Raising a lower bound a few operators at a time: one F–F σ bond and two lone pairs of F₂ at 1.40 Å, with one electron removed

F₂, with its nuclei 1.40 Å apart along z. We keep 6 electrons in 4 localized RHF/cc-pVTZ orbitals, and freeze the other 12. Filled in the mean field: 1 = p(F1), 2 = p(F2), 3 = σ(F1–F2). Empty: 4 = σ*(F1–F2).

Let a_p and b_p remove an up and a down electron from orbital p, and E_pq = a_p†a_q + b_p†b_q. Then H = Σ h_pq E_pq + ½ Σ (pq|rs) (E_pq E_rs − δ_qr E_ps) is defined by these rounded integrals, with h_pq = h_qp and (pq|rs) = (qp|rs) = (rs|pq). Any others are set to zero. That can drop small repulsion integrals, apart from their mean field, which we add to h. With that and the rounding, this H is only a model of the active space. Energies are in millihartree.
h11 = −3601, h22 = −3601, h33 = −4231, h44 = −3579, h12 = −57
(11|11) = 931, (11|22) = 352, (11|33) = 630, (11|44) = 638, (22|22) = 931, (22|33) = 630, (22|44) = 638, (33|33) = 788, (33|44) = 742, (44|44) = 750
(12|12) = 2, (13|13) = 29, (14|14) = 29, (23|23) = 29, (24|24) = 29, (34|34) = 266
(11|12) = −7, (11|34) = 229, (22|12) = −7, (22|34) = −229, (33|12) = 2, (44|12) = −5
(13|14) = 28, (13|23) = 8, (13|24) = −3, (14|23) = 3, (23|24) = −28

Here we take one electron away, and keep the same orbitals and geometry.

E₀ is the lowest energy of this finite-basis H for N↑ = 3 up and N↓ = 2 down electrons. Write u_p = a_p†a_p and d_p = b_p†b_p for the occupations. ⟨H⟩ is linear in the moments, the expectation values of normal-ordered products, which make up the reduced density matrices (RDMs). As H is real, we can take the state to be real, so that a product and its adjoint have the same moment. Minimizing ⟨H⟩ over all values of the moments that meet a chosen set of necessary conditions is a semidefinite program, and gives a lower bound (the variational 2-RDM method, or bootstrap).

The N-representability conditions that we impose are:
- Sum rules: ⟨(N↑ − 3)X⟩ = ⟨(N↓ − 2)X⟩ = 0, where X is 1, a_p†a_q or b_p†b_q.
- Products of occupations have the moments of some probability distribution over determinants. Any other moment has the box bounds ±0.5.
- The square O†O has ⟨O†O⟩ ≥ 0 for every real combination O of the operators in a chosen basis, so that their moment matrix ⟨A†B⟩ is positive semidefinite. It has a block for each way of changing N↑ and N↓: a†a (with b†b and 1), a†b, b†a, aa, ba, bb, a†a†, a†b†, b†b†, a, b, a† and b†. Complete blocks give the P (pair), Q (hole pair) and G (particle–hole) conditions.

This H is small enough to diagonalize, so we do that first. To make a trial state, we take the main kets of the exact lowest state, and optimize and round their amplitudes. This trial state, which we don't normalize, gives an upper bound. In its kets, pq creates the singlet pair a_p†b_q† + a_q†b_p†, pp creates a_p†b_p†, and a lone p creates a_p†.
ψ = 50|11 33 2⟩ − 50|22 33 1⟩ − 7|11 34 2⟩ − 7|11 44 2⟩ − 7|22 34 1⟩ + 7|22 44 1⟩ + 3|33 44 1⟩ − 3|33 44 2⟩ + 2|11 23 4⟩ + 2|13 22 4⟩
Its energy is U ≈ −13336.149. The orbitals hold 1.50, 1.50, 1.91 and 0.09 electrons. By the gap we mean U minus the lower bound, and by a gain or loss a rise or fall of the lower bound. We also solve with complete blocks beforehand, and use that bound and E₀ to judge our progress and decide when to stop.

We start with the operators that act only within orbitals {3, 4}:
Block a†a: 1, u3, a3†a4, a4†a3, u4, d3, b3†b4, b4†b3, d4
Block a†b: a3†b3, a3†b4, a4†b3, a4†b4
Block b†a: b3†a3, b3†a4, b4†a3, b4†a4
Block aa: a4a3
Block ba: b3a3, b4a3, b3a4, b4a4
Block bb: b4b3
Block a†a†: a3†a4†
Block a†b†: a3†b3†, a3†b4†, a4†b3†, a4†b4†
Block b†b†: b3†b4†
Block a: a3, a4
Block b: b3, b4
Block a†: a3†, a4†
Block b†: b3†, b4†
The bound is then −15634.

At each step we look for single operators or small groups that would rule out the current minimizer, and shortlist them, mainly by cheap estimates that use ψ. We try each candidate by solving again, and keep the one that raises the bound most per operator. Those that we show or work through are picked afterwards: the winner, and a sample that favours large gains and violations. Choices are made before rounding, and ties or very near ties are broken arbitrarily. Gains, losses and computed bounds follow from the rounded gaps, so a very small gain or loss shows as zero. Moments, matrix entries, weights and other diagnostics are each rounded from unrounded values, so they can disagree in the last digits, or show as zero when small. Numbers are computed in floating point unless they are called proved. Proved bounds are rounded outwards, and the windows between them come from the printed numbers. By the minimizer we mean the optimal moments, taken near their analytic centre if they aren't unique.

In tables, O combines the new operators, and perhaps some already in the basis, so that its square has a negative average at the minimizer.

Steps 1 to 6, showing only what we keep:
step | gap | add | O | ⟨O†O⟩ | in ψ | gain
1 | 2298 | u1 | u1 + 0.9 a3†a4 + 0.9 b3†b4 − 0.7 | −1.7 | 0.20 | 811
2 | 1487 | d1 | a3†a4 + d1 + 0.9 a4†a3 | −1.3 | 1.0 | 838
3 | 649 | a1†b1† | a1†b1† + a3†b3† | −1.0 | 0.03 | 112
4 | 537 | a2†b2† | a1†b1† + a2†b2† | −1.0 | <0.01 | 115
5 | 422 | a1†b1 | a1†b1 − 0.7 a3†b3 − 0.7 a4†b4 | −1.4 | <0.01 | 102
6 | 320 | a2†b2 | a2†b2 − 0.7 a3†b3 − 0.7 a4†b4 | −1.4 | <0.01 | 108

The dual solution is a certificate: it writes ⟨H⟩ as the bound plus nonnegative terms, such as weighted squares. A term's slack is its value in ψ, so the slacks add up to the gap and show where the bound, or ψ, falls short. In a tight certificate, an operator's square can therefore have a large weight only if the operator nearly annihilates ψ. A certificate's split into squares isn't unique, so squares that we quote in different places can come from different splits.

Step 7. The gap is 212.2. We try 23 candidates, and show 7.
Slack in each block or other part of the certificate, leaving out any that rounds to zero: box bounds 183, determinants 1, a†a 10, a†b 17, a†b† 1.
Terms with most slack, taking at most one from each block: 47(0.5 − ⟨u3a1†a2⟩) has 24; 46(0.5 − ⟨a1†a2⟩) has 23.
The off-diagonal moments that lower the minimizer's energy most, relative to ψ, are ⟨a1†a2⟩ = 0.5 (0.00 in ψ; coefficient −114 in ⟨H⟩, counting every term with this moment), ⟨a1†b3†b1a4⟩ = −0.25 (−0.02 in ψ; coefficient 56 in ⟨H⟩), ⟨a2†b3†b2a4⟩ = 0.25 (0.02 in ψ; coefficient −56 in ⟨H⟩) and ⟨a1†b2†b3a3⟩ = −0.5 (0.00 in ψ; coefficient 16 in ⟨H⟩).
add | O | ⟨O†O⟩ | in ψ | gain
a1†a2 | a1†a2 + 0.7 d3 − 0.7 | −1.3 | 0.02 | 73.0
a2†a1 | a2†a1 + 0.7 d3 − 0.7 | −1.3 | 0.02 | 73.0
a1†b2 | a1†b2 + 0.7 a2†b2 + 0.7 a3†b4 | −1.4 | <0.01 | 22.5
b1†a1 | b3†a4 − 0.4 b1†a1 | −0.10 | 0.085 | 3.9
b3†a1, b3†a2 | b3†a1 − b3†a2 | −1.9 | 0.08 | 13.3
a2†b1† | a2†b1† − 0.8 a4†b3† + 0.7 a3†b4† | −1.4 | <0.01 | 13.6
a1†, a2† | a1† + a2† | −0.82 | 0.010 | 53.2
We keep a1†a2, which moves an electron from p(F2) to p(F1).

Step 8. The gap is 139.2. We try 23 candidates.
Terms with most slack: the square of a4†b3 − 0.91 a1†b1 + 0.91 a2†b2 + 0.9 a3†b4 with weight 31 has 34; the square of b3†b4 + 0.79 a3†a4 + 0.74 u1 − 1.8 + … with weight 557 has 13.
Off the diagonal, the energy is lowered most by ⟨a1†a2⟩ = 0.22 (0.00 in ψ; coefficient −114 in ⟨H⟩), ⟨a1†b3†b1a4⟩ = −0.33 (−0.02 in ψ; coefficient 56 in ⟨H⟩) and ⟨a2†b3†b2a4⟩ = 0.33 (0.02 in ψ; coefficient −56 in ⟨H⟩).
As a check, we then solve for each operator not yet in block a†a, with these gains: a1†a3 → 0.0; a1†a4 → 0.0; a2†a1 → 5.8; u2 → 0.0; a2†a3 → 0.0; a2†a4 → 0.0; a3†a1 → 0.0; a3†a2 → 0.0; a4†a1 → 0.0; a4†a2 → 0.0; b1†b2 → 19.3; b1†b3 → 0.0; b1†b4 → 0.0; b2†b1 → 18.8; d2 → 0.0; b2†b3 → 0.0; b2†b4 → 0.0; b3†b1 → 0.0; b3†b2 → 0.0; b4†b1 → 0.0; b4†b2 → 0.0.
And for each not yet in block a†b: a1†b2 → 20.4; a1†b3 → 0.0; a1†b4 → 0.0; a2†b1 → 13.9; a2†b3 → 0.0; a2†b4 → 0.0; a3†b1 → 0.0; a3†b2 → 0.0; a4†b1 → 0.0; a4†b2 → 0.0.
And for each not yet in block b†a: b1†a1 → 9.0; b1†a2 → 10.8; b1†a3 → 0.0; b1†a4 → 0.0; b2†a1 → 10.8; b2†a2 → 8.5; b2†a3 → 0.0; b2†a4 → 0.0; b3†a1 → 0.0; b3†a2 → 0.0; b4†a1 → 0.0; b4†a2 → 0.0.
The best of these is also the best of our candidates. We keep a1†b2, which moves an electron from p(F2) to p(F1) and flips its spin. The new certificate has a1†b2 in the square of a1†b2 + 0.25 a2†b2 + 0.08 a1†b1 − 0.07 a3†b3 + …, with weight 112, and its cross terms with a1†b2 supply all of the coefficient 16 of ⟨a1†b3†b2a3⟩ in ⟨H⟩.

Step 9. The gap is 118.8. We try 21 candidates, and show 12.
(a) The minimizer has ⟨a2†b3†b1a3⟩ = −0.5 (0.00 in ψ; coefficient 16 in ⟨H⟩), ⟨d1⟩ = 0.53, ⟨d3⟩ = 0.95, ⟨u2d1⟩ = 0.52 and ⟨u3d3⟩ = 0.93. For O = a2†b1 − a3†b3,
⟨O†O⟩ = [⟨d1⟩ − ⟨u2d1⟩] + [⟨d3⟩ − ⟨u3d3⟩] + 2⟨a2†b3†b1a3⟩ = 0.01 + 0.02 − 1.00 = −0.97, against 0.04 in ψ.
Adding a2†b1 would constrain ⟨a2†b3†b1a3⟩, ⟨b1†b2⟩, ⟨a2†b3†b1a4⟩, ⟨a2†b4†b1a3⟩ and ⟨u2b1†b2⟩, whose box-bound terms have slack 8 + 7 + 3 + 3 + 1 = 22. It gains 19.6.
(b) The minimizer has ⟨a2†b1†b3a3⟩ = −0.5 (0.00 in ψ; coefficient 16 in ⟨H⟩), ⟨u3⟩ = 0.95, ⟨u2u3⟩ = 0.81 and ⟨d1d3⟩ = 0.50. For O = b3†b1 + 0.9 a2†a3,
⟨O†O⟩ = [⟨d1⟩ − ⟨d1d3⟩] + 0.81[⟨u3⟩ − ⟨u2u3⟩] + 1.8⟨a2†b1†b3a3⟩ = 0.03 + 0.11 − 0.90 = −0.76, against 0.029 in ψ.
Adding a2†a3 and b3†b1 would constrain ⟨a2†b1†b3a3⟩, whose box-bound term has slack 8. They gain 7.0, though neither helps alone.
Gains from other candidates: b1†b2 → 17.9; b2†b1 → 13.2; b1†a1 → 9.2; b1†a2 → 10.7; b2†a2 → 7.9; a2a1 → 0.4; a1†a2† → 6.0; a1†b2† → 20.0; a2†b1† → 13.3; b1†b2† → 6.0.
We keep a1†b2†, which puts a pair into p(F1) and p(F2).

Step 10. The gap is 98.8. We try 24 candidates, and show 10.
(a) The minimizer has ⟨a2†b3†b1a3⟩ = −0.5 (0.00 in ψ; coefficient 16 in ⟨H⟩), ⟨d1⟩ = 0.69, ⟨d3⟩ = 0.95, ⟨u2d1⟩ = 0.68 and ⟨u3d3⟩ = 0.92. For O = a2†b1 − a3†b3,
⟨O†O⟩ = [⟨d1⟩ − ⟨u2d1⟩] + [⟨d3⟩ − ⟨u3d3⟩] + 2⟨a2†b3†b1a3⟩ = 0.01 + 0.03 − 1.00 = −0.96, against 0.04 in ψ.
Adding a2†b1 would constrain ⟨a2†b3†b1a3⟩, ⟨b1†b2⟩, ⟨a2†b3†b1a4⟩, ⟨a2†b4†b1a3⟩ and ⟨u2b1†b2⟩, whose box-bound terms have slack 8 + 7 + 3 + 3 + 1 = 22. It gains 14.2.
(b) The minimizer has ⟨a1†a2†a4a3⟩ = 0.5 (0.00 in ψ; coefficient −12 in ⟨H⟩), ⟨u1⟩ = 0.86, ⟨u2⟩ = 0.88, ⟨u3⟩ = 0.95, ⟨u4⟩ = 0.30, ⟨u1u2⟩ = 0.75 and ⟨u3u4⟩ = 0.25. For O = a1†a2† − a3†a4†,
⟨O†O⟩ = [1 − ⟨u1⟩ − ⟨u2⟩ + ⟨u1u2⟩] + [1 − ⟨u3⟩ − ⟨u4⟩ + ⟨u3u4⟩] − 2⟨a1†a2†a4a3⟩ = 0.01 + 0.00 − 1.00 = −0.99, against 0 in ψ.
Adding a1†a2† would constrain ⟨a1†a2†a4a3⟩, whose box-bound term has slack 6. It gains 6.0.
(c) The minimizer has ⟨b1†b4†b3b2⟩ = −0.5 (−0.08 in ψ; coefficient 6 in ⟨H⟩), ⟨u4b1†b2⟩ = 0.5 (−0.01 in ψ; coefficient −10 in ⟨H⟩), ⟨d2⟩ = 0.31, ⟨d4⟩ = 0.05, ⟨d1d2⟩ = 0, ⟨d3d4⟩ = 0 and ⟨u4b3†b4⟩ = 0.02. For O = b1†b2 + 0.9 b3†b4 − 0.7 u4,
⟨O†O⟩ = [⟨d2⟩ − ⟨d1d2⟩] + 0.81[⟨d4⟩ − ⟨d3d4⟩] + 0.49⟨u4⟩ + 1.8⟨b1†b4†b3b2⟩ − 1.4⟨u4b1†b2⟩ − 1.26⟨u4b3†b4⟩ = 0.31 + 0.04 + 0.15 − 0.90 − 0.70 − 0.03 = −1.13, against 0.42 in ψ.
Adding b1†b2 would constrain ⟨u4b1†b2⟩, ⟨b1†b2⟩, ⟨b1†b4†b3b2⟩, ⟨b1†b3†b4b2⟩ and ⟨d3b1†b2⟩, whose box-bound terms have slack 7 + 7 + 3 + 3 + 0 = 20. It gains 16.8.
Gains from other candidates: a2†a1 → 1.0; b1†a1 → 6.6; b2a1 → 3.4; b2b1 → 6.0; a2†b1† → 13.7; a2†b3†, a3†b1† and a3†b2† → 14.1; b1†b2† → 6.0.
We keep b1†b2, which moves an electron from p(F2) to p(F1). The operator b1†b2 − d1 takes an electron from the combination of orbitals φ2 − φ1 (where φ_p is orbital p), which holds only 0.05 down electrons. So its square averages to only 0.10 in ψ, against 0.50 for b1†b2 alone. The new certificate has b1†b2 in the square of d1 − 0.99 b1†b2 + 0.56 d3 − 0.87 + …, with weight 77, and its cross terms with b1†b2 supply −20 of the coefficient −114 of ⟨b1†b2⟩ in ⟨H⟩.

Step 11. The gap is 82.0. We try 23 candidates, and show 8.
Slack by part: box bounds 40, determinants 1, a†a 18, a†b 18, a†b† 5.
Terms with most slack: the square of a1†b1 − 0.94 a2†b2 − 0.59 a4†b3 − 0.49 a3†b4 + … with weight 48 has 17; the square of b3†b4 + 0.95 a3†a4 + 0.73 u1 − 1.77 + … with weight 401 has 10.
(a) The minimizer has ⟨b1†b2†b4b3⟩ = 0.5 (0.00 in ψ; coefficient −12 in ⟨H⟩), ⟨d1d2⟩ = 0 and ⟨d3d4⟩ = 0. For O = b2b1 − b4b3,
⟨O†O⟩ = ⟨d1d2⟩ + ⟨d3d4⟩ − 2⟨b1†b2†b4b3⟩ = 0.00 + 0.00 − 1.00 = −1.00, against less than 0.01 in ψ.
Adding b2b1 would constrain ⟨b1†b2†b4b3⟩, whose box-bound term has slack 6. It gains 6.0.
(b) The minimizer has ⟨a2†b1†b3a4⟩ = 0.5 (0.00 in ψ; coefficient −6 in ⟨H⟩) and ⟨a2†b1†b4a3⟩ = −0.5 (−0.01 in ψ; coefficient 6 in ⟨H⟩). For A = a2†b1†, B = a4†b3† and C = a3†b4†,
⟨A†A⟩ = 1 − ⟨u2⟩ − ⟨d1⟩ + ⟨u2d1⟩ = 0.08
⟨A†B⟩ = ⟨a2†b1†b3a4⟩ = 0.5, ⟨B†B⟩ = 1 − ⟨u4⟩ − ⟨d3⟩ + ⟨u4d3⟩ = 0.03
⟨A†C⟩ = ⟨a2†b1†b4a3⟩ = −0.5, ⟨B†C⟩ = ⟨a3†b4†b3a4⟩ = 0.03, ⟨C†C⟩ = 1 − ⟨u3⟩ − ⟨d4⟩ + ⟨u3d4⟩ = 0.03
So O = A − 0.8B + 0.7C has ⟨O†O⟩ = −1.4, against less than 0.01 in ψ.
Adding a2†b1† would constrain ⟨a2†b1†b3a3⟩, ⟨a2†b1†b3a4⟩ and ⟨a2†b1†b4a3⟩, whose box-bound terms have slack 8 + 3 + 3 = 14. It gains 13.5.
(c) The minimizer has ⟨a2†b4†b1a3⟩ = −0.5 (0.00 in ψ; coefficient 6 in ⟨H⟩), ⟨d1⟩ = 0.50, ⟨d4⟩ = 0.05, ⟨u2d1⟩ = 0.49 and ⟨u3d4⟩ = 0.03. For O = a2†b1 − a3†b4,
⟨O†O⟩ = [⟨d1⟩ − ⟨u2d1⟩] + [⟨d4⟩ − ⟨u3d4⟩] + 2⟨a2†b4†b1a3⟩ = 0.01 + 0.02 − 1.00 = −0.97, against 0.01 in ψ.
Adding a2†b1 would constrain ⟨a2†b3†b1a3⟩, ⟨a2†b3†b1a4⟩ and ⟨a2†b4†b1a3⟩, whose box-bound terms have slack 8 + 3 + 3 = 14. It gains 13.7.
Gains from other candidates: a2†a1 → 1.1; a3†a2, b1†b4 and b3†b1 → 10.3; b2†a2 → 6.3; a1†a2† → 6.0; b1†b2† → 6.0.
We keep a2†b1, which moves an electron from p(F1) to p(F2) and flips its spin. The new certificate has a2†b1 in the square of a2†b1 + 0.48 a1†b1 − 0.43 a1†b2 − 0.05 a3†b3 + …, with weight 170, and its cross terms with a2†b1 supply all of the coefficient 16 of ⟨a2†b3†b1a3⟩ in ⟨H⟩.

Step 12. The gap is 68.3. We try 21 candidates, and show 10.
(a) The minimizer has ⟨a2†b1†b3a4⟩ = 0.5 (0.00 in ψ; coefficient −6 in ⟨H⟩) and ⟨a2†b1†b4a3⟩ = −0.5 (−0.01 in ψ; coefficient 6 in ⟨H⟩). For A = a2†b1†, B = a3†b4† and C = a4†b3†,
⟨A†A⟩ = 1 − ⟨u2⟩ − ⟨d1⟩ + ⟨u2d1⟩ = 0.08
⟨A†B⟩ = ⟨a2†b1†b4a3⟩ = −0.5, ⟨B†B⟩ = 1 − ⟨u3⟩ − ⟨d4⟩ + ⟨u3d4⟩ = 0.03
⟨A†C⟩ = ⟨a2†b1†b3a4⟩ = 0.5, ⟨B†C⟩ = ⟨a3†b4†b3a4⟩ = 0.03, ⟨C†C⟩ = 1 − ⟨u4⟩ − ⟨d3⟩ + ⟨u4d3⟩ = 0.03
So O = A + 0.7B − 0.7C has ⟨O†O⟩ = −1.3, against less than 0.01 in ψ.
Adding a2†b1† gains 13.3.
(b) The minimizer has ⟨b1†b2†b4b3⟩ = 0.5 (0.00 in ψ; coefficient −12 in ⟨H⟩), ⟨d1d2⟩ = 0 and ⟨d3d4⟩ = 0. For O = b2b1 − b4b3,
⟨O†O⟩ = ⟨d1d2⟩ + ⟨d3d4⟩ − 2⟨b1†b2†b4b3⟩ = 0.00 + 0.00 − 1.00 = −1.00, against less than 0.01 in ψ.
Adding b2b1 gains 6.0.
(c) The minimizer has ⟨a1†a2†a4a3⟩ = 0.5 (0.00 in ψ; coefficient −12 in ⟨H⟩), ⟨u1⟩ = 0.90, ⟨u2⟩ = 0.91, ⟨u3⟩ = 0.94, ⟨u4⟩ = 0.25, ⟨u1u2⟩ = 0.81 and ⟨u3u4⟩ = 0.19. For O = a1†a2† − a3†a4†,
⟨O†O⟩ = [1 − ⟨u1⟩ − ⟨u2⟩ + ⟨u1u2⟩] + [1 − ⟨u3⟩ − ⟨u4⟩ + ⟨u3u4⟩] − 2⟨a1†a2†a4a3⟩ = 0.00 + 0.00 − 1.00 = −1.00, against 0 in ψ.
Adding a1†a2† gains 6.0.
Gains from other candidates: a2†a3 and b3†b1 → 7.1; b2†b1 → 8.0; a2†b3, a3†b1 and a4†b1 → 10.3; b1a1 → 1.1; b2a1 → 3.5; b1a2 → 4.7; b1†b2† → 6.0.
We keep a2†b1†, which puts a pair into p(F1) and p(F2).

Step 13. The gap is 55.0. We try 21 candidates, and show 9.
Terms with most slack: the square of a2†b2 − 0.97 a1†b1 + 0.63 a4†b3 + 0.49 a3†b4 + … with weight 43 has 18; the square of b3†b4 + 0.93 a3†a4 + 0.75 u1 − 1.92 + … with weight 390 has 10; 12(0.5 − ⟨a1†a2†a4a3⟩) has 6.
(a) The minimizer has ⟨u4d3⟩ = 0.23 (0.03 in ψ), ⟨a2†b3†b2a4⟩ = 0.24 (0.02 in ψ; coefficient −56 in ⟨H⟩), ⟨a1†b3†b1a4⟩ = −0.24 (−0.02 in ψ; coefficient 56 in ⟨H⟩), ⟨u1⟩ = 0.90, ⟨u2⟩ = 0.90, ⟨u4⟩ = 0.26, ⟨u1d1⟩ = 0.42, ⟨u2d2⟩ = 0.42 and ⟨a1†b2†b1a2⟩ = 0.08. For O = b3†a4 − 0.3 b1†a1 + 0.3 b2†a2,
⟨O†O⟩ = [⟨u4⟩ − ⟨u4d3⟩] + 0.09[⟨u1⟩ − ⟨u1d1⟩] + 0.09[⟨u2⟩ − ⟨u2d2⟩] + 0.6⟨a1†b3†b1a4⟩ − 0.6⟨a2†b3†b2a4⟩ + 0.18⟨a1†b2†b1a2⟩ = 0.030 + 0.043 + 0.043 − 0.144 − 0.144 + 0.014 = −0.158, against 0.087 in ψ.
Adding b1†a1 and b2†a2 gains 17.4, and separately they gain 4.4 and 6.6.
(b) The minimizer has ⟨a1†b1†b4a4⟩ = −0.107 (−0.03 in ψ; coefficient 58 in ⟨H⟩), ⟨u3d3⟩ = 0.91, ⟨u4d4⟩ = 0.025, ⟨a1†b1†b3a3⟩ = 0.02 and ⟨a3†b3†b4a4⟩ = −0.13. For O = b4a4 + 0.2 b1a1 + 0.1 b3a3,
⟨O†O⟩ = ⟨u4d4⟩ + 0.04⟨u1d1⟩ + 0.01⟨u3d3⟩ + 0.4⟨a1†b1†b4a4⟩ + 0.2⟨a3†b3†b4a4⟩ + 0.04⟨a1†b1†b3a3⟩ = 0.0250 + 0.0168 + 0.0091 − 0.0428 − 0.0260 + 0.0008 = −0.0171, against 0.014 in ψ.
Adding b1a1 gains 1.1.
(c) The minimizer has ⟨b1†b2†b4b3⟩ = 0.5 (0.00 in ψ; coefficient −12 in ⟨H⟩), ⟨d1d2⟩ = 0 and ⟨d3d4⟩ = 0. For O = b2b1 − b4b3,
⟨O†O⟩ = ⟨d1d2⟩ + ⟨d3d4⟩ − 2⟨b1†b2†b4b3⟩ = 0.00 + 0.00 − 1.00 = −1.00, against less than 0.01 in ψ.
Adding b2b1 gains 6.0.
Gains from other candidates: a1†a4 and a3†a2 → 5.0; b1†a1, b1†a2 and b2†a2 → 19.8; b2†a2 → 6.6; b2a1 → 3.5; a1†a2† → 6.0; b1†b2† → 6.0.
We keep b1†a1 and b2†a2. The new certificate has b1†a1 in the square of b3†a4 − 0.16 b1†a1 + 0.16 b2†a2 − 0.15 b4†a3 + …, with weight 209.

Step 14. The gap is 37.6. We try 17 candidates, and show 9.
Off the diagonal, the energy is lowered most by ⟨d1a3†a4⟩ = −0.101 (−0.074 in ψ; coefficient 458 in ⟨H⟩), ⟨d2a3†a4⟩ = 0.097 (0.074 in ψ; coefficient −458 in ⟨H⟩) and ⟨u1b3†b4⟩ = −0.020 (0.000 in ψ; coefficient 458 in ⟨H⟩).
add | O | ⟨O†O⟩ | in ψ | gain
a1†a4, a3†a2 | a1†a4 + a3†a2 | −0.89 | 0.051 | 5.4
b2†b1 | a3†a4 + 0.8 b1†b2 − 0.7 u1 + 0.7 b2†b1 | −0.20 | 0.14 | 9.0
b2†b4, b3†b1 | b2†b4 − b3†b1 | −0.93 | 0.037 | 5.5
b1†a2 | b3†a4 + 0.9 b1†a2 + 0.9 b2†a2 | −0.23 | 0.10 | 2.4
a2a1 | a4a3 − 0.5 a2a1 | −0.19 | 0.25 | 2.4
b1a2 | b4a4 − 0.3 b1a2 + 0.1 b3a3 | −0.012 | 0.066 | 0.1
b2b1 | b2b1 − b4b3 | −1.0 | <0.01 | 6.0
a1†a2† | a1†a2† − a3†a4† | −1.0 | 0 | 6.0
b1†b2† | b1†b2† − b3†b4† | −1.0 | <0.01 | 6.0
We keep b2†b1, which moves an electron from p(F1) to p(F2).

Step 15. The gap is 28.55. We try 16 candidates, and show 10.
Terms with most slack: the square of a3†a4 + 0.89 b3†b4 + 0.85 d1 − 2.1 + … with weight 460 has 7; 12(0.5 − ⟨a1†a2†a4a3⟩) has 6; 12(0.5 − ⟨b1†b2†b4b3⟩) has 6.
(a) The minimizer has ⟨a1†a2†a4a3⟩ = 0.5 (0.00 in ψ; coefficient −12 in ⟨H⟩), ⟨u1⟩ = 0.97, ⟨u2⟩ = 0.97, ⟨u3⟩ = 0.94, ⟨u4⟩ = 0.12, ⟨u1u2⟩ = 0.94 and ⟨u3u4⟩ = 0.06. For O = a1†a2† − a3†a4†,
⟨O†O⟩ = [1 − ⟨u1⟩ − ⟨u2⟩ + ⟨u1u2⟩] + [1 − ⟨u3⟩ − ⟨u4⟩ + ⟨u3u4⟩] − 2⟨a1†a2†a4a3⟩ = 0.00 + 0.00 − 1.00 = −1.00, against 0 in ψ.
Adding a1†a2† would constrain ⟨a1†a2†a4a3⟩, whose box-bound term has slack 6.0. It gains 6.00.
(b) The minimizer has ⟨b1†b2†b4b3⟩ = 0.5 (0.00 in ψ; coefficient −12 in ⟨H⟩), ⟨d1⟩ = 0.50, ⟨d2⟩ = 0.50, ⟨d3⟩ = 0.94, ⟨d4⟩ = 0.06, ⟨d1d2⟩ = 0 and ⟨d3d4⟩ = 0.00. For O = b1†b2† − b3†b4†,
⟨O†O⟩ = [1 − ⟨d1⟩ − ⟨d2⟩ + ⟨d1d2⟩] + [1 − ⟨d3⟩ − ⟨d4⟩ + ⟨d3d4⟩] − 2⟨b1†b2†b4b3⟩ = 0.00 + 0.00 − 1.00 = −1.00, against less than 0.01 in ψ.
Adding b1†b2† would constrain ⟨b1†b2†b4b3⟩, whose box-bound term has slack 6.0. It gains 6.00.
(c) The minimizer has ⟨d1d3⟩ = 0.47 and ⟨d2d4⟩ = 0.03. For O = b2†b4 − b3†b1,
⟨O†O⟩ = [⟨d4⟩ − ⟨d2d4⟩] + [⟨d1⟩ − ⟨d1d3⟩] − 2⟨b1†b2†b4b3⟩ = 0.03 + 0.03 − 1.00 = −0.94, against 0.037 in ψ.
Adding b2†b4 and b3†b1 would constrain ⟨b1†b2†b4b3⟩, whose box-bound term has slack 6.0. They gain 5.61, though neither helps alone.
Gains from other candidates: a2†a1 → 0.30; b1†b4 and b3†b2 → 5.59; b1†a2 → 1.74; b1†a2 and b2†a1 → 2.96; a2a1 → 2.70; b2b1 → 6.00; a3†b1†, a3†b2† and a4†b2† → 1.21.
We keep a1†a2†, which puts a pair into p(F1) and p(F2). The new certificate has a1†a2† in the square of a1†a2† − 0.002 a3†a4†, with weight 2467, and its cross terms with a1†a2† supply all of the coefficient −12 of ⟨a1†a2†a4a3⟩ in ⟨H⟩.

Step 16. The gap is 22.55. We try 14 candidates, and show 7.
(a) The minimizer has ⟨u3b1†b2⟩ = 0.35 (0.46 in ψ; coefficient 4 in ⟨H⟩). For A = a3†b1†, B = a3†b2† and C = a4†b2†,
⟨A†A⟩ = 1 − ⟨u3⟩ − ⟨d1⟩ + ⟨u3d1⟩ = 0.03
⟨A†B⟩ = −⟨b1†b2⟩ + ⟨u3b1†b2⟩ = −0.08, ⟨B†B⟩ = 1 − ⟨u3⟩ − ⟨d2⟩ + ⟨u3d2⟩ = 0.03
⟨A†C⟩ = ⟨a3†b1†b2a4⟩ = 0.10, ⟨B†C⟩ = −⟨a3†a4⟩ + ⟨d2a3†a4⟩ = 0.08, ⟨C†C⟩ = 1 − ⟨u4⟩ − ⟨d2⟩ + ⟨u4d2⟩ = 0.44
So O = A + B − 0.3C has ⟨O†O⟩ = −0.17, against 0.002 in ψ.
Adding a3†b1†, a3†b2† and a4†b2† gains 1.21, though none of them helps alone.
(b) The minimizer has ⟨b1†b2†b4b3⟩ = 0.5 (0.00 in ψ; coefficient −12 in ⟨H⟩), ⟨d1d2⟩ = 0 and ⟨d3d4⟩ = 0.00. For O = b2b1 − b4b3,
⟨O†O⟩ = ⟨d1d2⟩ + ⟨d3d4⟩ − 2⟨b1†b2†b4b3⟩ = 0.00 + 0.00 − 1.00 = −1.00, against less than 0.01 in ψ.
Adding b2b1 gains 6.00.
(c) The minimizer has ⟨d1⟩ = 0.50, ⟨d2⟩ = 0.50, ⟨d3⟩ = 0.94 and ⟨d4⟩ = 0.06. For O = b1†b2† − b3†b4†,
⟨O†O⟩ = [1 − ⟨d1⟩ − ⟨d2⟩ + ⟨d1d2⟩] + [1 − ⟨d3⟩ − ⟨d4⟩ + ⟨d3d4⟩] − 2⟨b1†b2†b4b3⟩ = 0.00 + 0.00 − 1.00 = −1.00, against less than 0.01 in ψ.
Adding b1†b2† gains 6.00.
Gains from other candidates: b1†b3, b2†b3 and b4†b2 → 2.56; b1†b3, b4†b1 and b4†b2 → 2.56; b2†b4 and b3†b1 → 5.61; b2†a1 → 1.85.
We keep b2b1, which takes a pair from p(F1) and p(F2). The new certificate has b2b1 in the square of b2b1 − 0.07 b4b3, with weight 90, and its cross terms with b2b1 supply all of the coefficient −12 of ⟨b1†b2†b4b3⟩ in ⟨H⟩.

Steps 17 to 23, showing only what we keep:
step | gap | add | O | ⟨O†O⟩ | in ψ | gain
17 | 16.55 | b2†a1 | b3†a4 − 0.7 b1†a1 − 0.7 b2†a1 | −0.10 | 0.069 | 1.85
18 | 14.70 | b1†a2 | b3†a4 + 0.6 b1†a2 + 0.6 b2†a2 | −0.051 | 0.056 | 1.11
19 | 13.59 | b1a1, b2a1 | b4a4 + 0.6 b1a1 − 0.6 b2a1 | −0.14 | 0.057 | 1.06
20 | 12.53 | a3†b1, a3†b2, a4†b1 | a3†b1 − a3†b2 − 0.4 a4†b1 | −0.18 | 0.002 | 1.21
21 | 11.32 | a2†b4, a4†b2 | a2†b4 + 0.7 a4†b1 − 0.7 a4†b2 | −0.11 | 0.020 | 1.22
22 | 10.10 | a1†b4 | a1†b4 − 0.7 a3†b2 − 0.7 a4†b1 + 0.5 a4†b2 | −0.052 | 0.0024 | 0.51
23 | 9.59 | a2†b3 | a1†b4 − a2†b3 | −0.081 | 0.0033 | 0.28

Step 24. The gap is 9.31. We try 25 candidates, and show 6.
Terms with most slack: the square of a3†a4 + 0.9 b3†b4 + 0.83 d1 − 1.79 + … with weight 468 has 6.6.
Off the diagonal, the energy is lowered most by ⟨a3†b3†b4a4⟩ = −0.145 (−0.130 in ψ; coefficient 532 in ⟨H⟩), ⟨d1a3†a4⟩ = −0.085 (−0.074 in ψ; coefficient 458 in ⟨H⟩), ⟨d2a3†a4⟩ = 0.083 (0.074 in ψ; coefficient −458 in ⟨H⟩) and ⟨d1b3†b4⟩ = −0.060 (−0.053 in ψ; coefficient 402 in ⟨H⟩).
Gains from some candidates: a2†a1 → 0.14; b3†b1, b4†b1 and b4†b2 → 0.05; a1†b3 → 0.15; b3b1, b4b1 and b3b2 → 0.05; a2†b3†, a3†b1†, a3†b2† and a4†b2† → 0.68; b1†b3†, b1†b4† and b2†b4† → 0.04.
A larger group can help where its members can't. So when progress is slow, we may also add many of a block's operators at once, and repeatedly drop those that the certificate needs least. Of the groups along the way that are small enough for one step (never over 14) and keep over 15% of the gain that the pruning starts with, we take the one that gains most per operator. Blocks that are hardly violated or lack fewer than four operators are left out. A dash means that the operators added gain too little to be worth pruning, or that pruning left no such group.
block | lowest eigenvalue if complete | missing operators | gain from all | group left by pruning | its gain | per operator
a†a | −0.043 | 19 | 2.25 | a1†a4, u2, a2†a4, b1†b3, b1†b4, d2, b2†b3, b2†b4, b4†b2 | 1.22 | 0.14
bb | −0.029 | 4 | 0.06 | – | – | –
a†a† | −0.026 | 4 | 0.34 | – | – | –
a†b† | −0.031 | 8 | 1.83 | a1†b3†, a1†b4†, a2†b3†, a3†b1†, a4†b1†, a4†b2† | 1.74 | 0.29
b†b† | −0.029 | 5 | 0.06 | – | – | –
We keep a1†b3†, a1†b4†, a2†b3†, a3†b1†, a4†b1† and a4†b2†.

With 34 operators added, the bound is −13343.72 and the gap is 7.57. We stop here to keep the program small.

Gains from completing one block: a†a → 0.81; a†b → 0.03; b†a → 0.00; aa → 0.00; ba → 0.00; bb → 0.05; a†a† → 0.18; a†b† → 0.09; b†b† → 0.05.
Completing every block, which gives all of P, Q and G, would leave a gap of 6.55. Adding the T1 and T2 conditions as well, ⟨O†O + OO†⟩ ≥ 0 for every cubic O, would leave 0.050.

To see which of the first 18 choices still matter, we take each out of the final basis in turn:
operators | gain when added | loss if removed now
u1 | 811 | 487
d1 | 838 | 422
a1†b1† | 112 | 14.18
a2†b2† | 115 | 0.22
a1†b1 | 102 | 0.45
a2†b2 | 108 | 17.09
a1†a2 | 73.0 | 6.96
a1†b2 | 20.4 | 0.88
a1†b2† | 20.0 | 2.36
b1†b2 | 16.8 | 3.33
a2†b1 | 13.7 | 0.98
a2†b1† | 13.3 | 0.40
b1†a1, b2†a2 | 17.4 | 0.00
b2†b1 | 9.0 | 3.33
a1†a2† | 6.00 | 6.00
b2b1 | 6.00 | 6.00
b2†a1 | 1.85 | 0.00
b1†a2 | 1.11 | 0.00

The sum-of-squares certificate for the conditions that we chose, rounded to rational numbers and verified in exact arithmetic, proves E₀ ≥ −13343.73. These are some of its main squares:
weight | operator | slack
467 | a3†a4 + 0.9 b3†b4 + 0.82 d1 − 1.76 + … | 6.4
318 | a3†b3† + 0.23 a4†b3† − 0.17 a3†b4† + 0.16 a4†b4† + … | 0.1
128 | a3†b4 − 0.58 a4†b4 − 0.42 a3†b3 + 0.21 a2†b2 + … | 0.04
54 | a3†b1 + 0.42 a1†b4 − 0.37 a3†b2 − 0.37 a4†b2 + … | 0.02
52 | d1 − 0.66 b3†b4 − 0.63 b1†b2 + 0.61 b2†b1 + … | 0.1
48 | a1†b4† + a3†b1† − 0.41 a4†b2† − 0.22 a4†b1† | 0.01
Since b3†b4 puts an electron into the nearly full σ(F1–F2), it nearly annihilates ψ, and its square averages to only 0.036 there.
To see why a3†b3† and a4†b4† go together, note that a3†b3†|11 44 2⟩ = a4†b4†|11 33 2⟩. These kets have amplitudes −7 and 50 in ψ, so they cancel in a3†b3† + 0.14 a4†b4†. Its square averages to 0 in ψ, against 0.018 for a3†b3† alone.
Note that a3†b1|11 34 2⟩ = a4†b2|22 33 1⟩ and a3†b1|11 23 4⟩ = −a4†b2|22 33 1⟩. In ψ, |11 34 2⟩, |11 23 4⟩ and |22 33 1⟩ have amplitudes −7, 2 and −50, so they cancel in a3†b1 − 0.18 a4†b2. Its square averages to 0.0061 in ψ, against 0.024 for a3†b1 alone.

With the trial state, we have proved −13343.73 ≤ E₀ ≤ −13336.14, a window of 7.59. Our earlier diagonalization gave E₀ ≈ −13336.20, so the lower bound is off by 7.53 and the upper by 0.06.